Pairing of 6 active neutrons in orbits of a spherical Nilsson potential: quasi-spin bounds

Above a frozen core, the model keeps four levels (0d3/2, 0f7/2, 1p3/2, 0f5/2) at ε = 0, 4.8, 7.4, 8.1 MeV, with room for 2, 4, 2, 3 time-reversed pairs. Of the 6 neutrons, one in 0d3/2 and one in 1p3/2 stay unpaired (seniority 2), and their fixed energy 7.4 is left out. With p_j pairs in level j, and S₊ = Σ S_j₊ creating a pair in any state,
H = 9.6 p₂ + 14.8 p₃ + 16.2 p₄ − G S₊S₋, G = 2.5 MeV.
Bound the lowest energy E in this sector.

Bounds are rounded outwards (lower ones down, upper ones up), and the terms that go into them to the safe side. Gaps come from the printed numbers, unless stated otherwise.

Blocking leaves Ω = 1, 4, 1, 3 places for 2 pairs. The levels are quasi-spins 1/2, 2, 1/2, 3/2, with S_j₊S_j₋ = p_j(Ω_j − p_j + 1). The Fermi sea p = (1, 1, 0, 0) gives E ≤ 9.6 − 2.5·(1·1 + 1·4) = −2.9. The total quasi-spin is ≤ 9/2, so its Casimir gives S₊S₋ ≤ 2·8 = 16 and E ≥ 9.6 − 2.5·16 = −30.4. The state φ that attains 16 fills each level to 2/9, and has energy (2/9)·101.8 − 40 ≤ −17.37.

Cooper pairs as bosons. Since p_j ≥ S_j₊S_j₋/Ω_j, Cauchy–Schwarz shows that each pair has at least the energy z, for any z < 0 with G Σ Ω_j/(2ε_j − z) ≤ 1. At z = −12.611 that sum is 2.5·(1/12.611 + 4/22.211 + 1/27.411 + 3/28.811) < 1, so E ≥ 2·(−12.611) ≥ −25.23.

Two-level pieces. Write H as a sum of three pieces, each with one step of the spectrum and a share of G, so that E is at least the sum of their minima. With q pairs above level k, a piece is tridiagonal in q, for two quasi-spins that Perron–Frobenius makes maximal.
k | piece | quasi-spins | q | lowest ≥
1 | 9.6 q − 1.475 S₊S₋ | 1/2, 4 | 1 to 2 | −8.193
2 | 5.2 q − 0.85 S₊S₋ | 5/2, 2 | 0 to 2 | −10.350
3 | 1.4 q − 0.175 S₊S₋ | 3, 3/2 | 0 to 2 | −2.236
Piece 1 has diagonal (−3.675, −1.45) and off-diagonal −1.475·(√14). Shifted by 8.193, its pivots are 4.52, 0.0014 > 0.
Piece 2 has diagonal (−6.8, −2.45, 5.3) and off-diagonal −0.85·(√32, √30). Shifted by 10.350, its pivots are 3.55, 1.39, 0.026 > 0.
Piece 3 has diagonal (−1.75, −0.175, 2.1) and off-diagonal −0.175·(√30, √24). Shifted by 2.236, its pivots are 0.486, 0.171, 0.027 > 0.
Summing all three, E ≥ −20.78.

Schur complement. The state φ draws 2 of 9 places without replacement, so its energy variance is (2·7/8)·[1375/9 − (101.8/9)²] ≤ 43.464. Orthogonal to φ the quasi-spin is ≤ 7/2, so S₊S₋ ≤ 1·7 and H ≥ 9.6 − 2.5·7 = −7.9. With φ's energy rounded down, the lower root of (−17.378 − E)(−7.9 − E) = 43.464 gives E ≥ −20.76.

Barta. No off-diagonal element of H is positive, so E is at least the least local energy Hψ/ψ of any ψ > 0. With the amplitude Π x_j^p_j on each placement of the 2 pairs, Hψ/ψ = Σ 2ε_j p_j − G[2 + (Σ p_j/x_j)(Σ (Ω_j − p_j) x_j)]. For x = 1, 0.595, 0.481, 0.458, the five lowest of the 8 fillings p and the highest are
(1, 1, 0, 0): 9.6 − 2.5·(2 + 2.6807·3.64) ≥ −19.795
(0, 2, 0, 0): 19.2 − 2.5·(2 + 3.36135·4.045) ≥ −19.792
(0, 0, 1, 1): 31 − 2.5·(2 + 4.26241·4.296) ≥ −19.779
(0, 0, 0, 2): 32.4 − 2.5·(2 + 4.36682·4.319) ≥ −19.751
(0, 1, 1, 0): 24.4 − 2.5·(2 + 3.75968·4.159) ≥ −19.692
(1, 0, 0, 1): 16.2 − 2.5·(2 + 3.18341·3.777) ≥ −18.860
So E ≥ −19.795.

The projected BCS state (S₁₊ + 0.61 S₂₊ + 0.48 S₃₊ + 0.46 S₄₊)²|blocked⟩/2! has a squared norm of about 4.75, the t² coefficient of (1 + t) (1 + 0.3721 t)⁴ (1 + 0.2304 t) (1 + 0.2116 t)³. It has ⟨p⟩ ≈ 0.495, 0.934, 0.151, 0.420 and, from unrounded values, Σ 2ε_j⟨p_j⟩ ≤ 18.00305 and ⟨S₊S₋⟩ ≥ 15.034059, so E ≤ 18.00305 − 2.5·15.034059 ≤ −19.5820. Barta's least and greatest local energies Hψ/ψ for a converged ψ > 0 (8 components, 10 ms) give −19.5845 ≤ E ≤ −19.5844, with ⟨p⟩ ≈ 0.497, 0.928, 0.155, 0.420. That upper bound is a gain of 16.6844 MeV on the sea, of which this projected state misses 0.014%.

The column G = 2.5 gives the gap from each lower bound above to −19.5844, as a share of that gain. The other two use their own gains, and retuned, unrounded bounds.
method | G = 0.625 | G = 2.5 | G = 10 | time
Casimir | 389% | 65% | 13% | <1 ms
bosons | 38% | 34% | 7.7% | 70 ms
two-level pieces | 104% | 7.2% | 0.30% | 20 ms
Schur | 264% | 7.0% | 0.061% | <1 ms
Barta | 29% | 1.3% | 0.046% | 10 ms